Pairing the squares of a quadratic Hamiltonian

A particle in the plane has coordinates x, y and momenta p, q, with [x, p] = [y, q] = i. Find the lowest energy E₀ of H = (−3y + p + q)² + (2x + q)² + (x + 2y)² + (2y)².

E₀ is rounded down, and the product state's energy is rounded up. Percentages come from the rounded numbers as printed.

Number the squared operators in order, with [Lⱼ, Lₖ] = icⱼₖ. Then Lⱼ² + Lₖ² ≥ |cⱼₖ|, the difference being (Lⱼ ± iLₖ)†(Lⱼ ± iLₖ). The pairings give
  c₁₂ = −2 − 3 = −5 and c₃₄ = 0: H ≥ 5
  c₁₃ = −1 − 2 = −3 and c₄₂ = 2: H ≥ 5
  c₁₄ = −2 and c₂₃ = −2: H ≥ 4

Rotating L₂, L₃ and L₄ keeps H, and turns the first pairing's bound into n·(e ± b) for any unit vector n, where e and b are the two columns above. A rotation of all four makes two pairs that commute with each other, so the best n is sharp. Here e + b = (−5, −1, −4) and e − b = (−5, −5, 0), with squared lengths 42 and 50. So E₀ = 5√2 > 7.071.

With symmetrized products, H = 5x² + 4xy + 4xq + 17y² − 6yp − 6yq + p² + 2pq + 2q². The best centred product state has √(5·1) + √(17·2 − 3²) = 5 + √5 < 7.237, which is 2.3% too high, while the best plain pairing, 5, is 29% too low.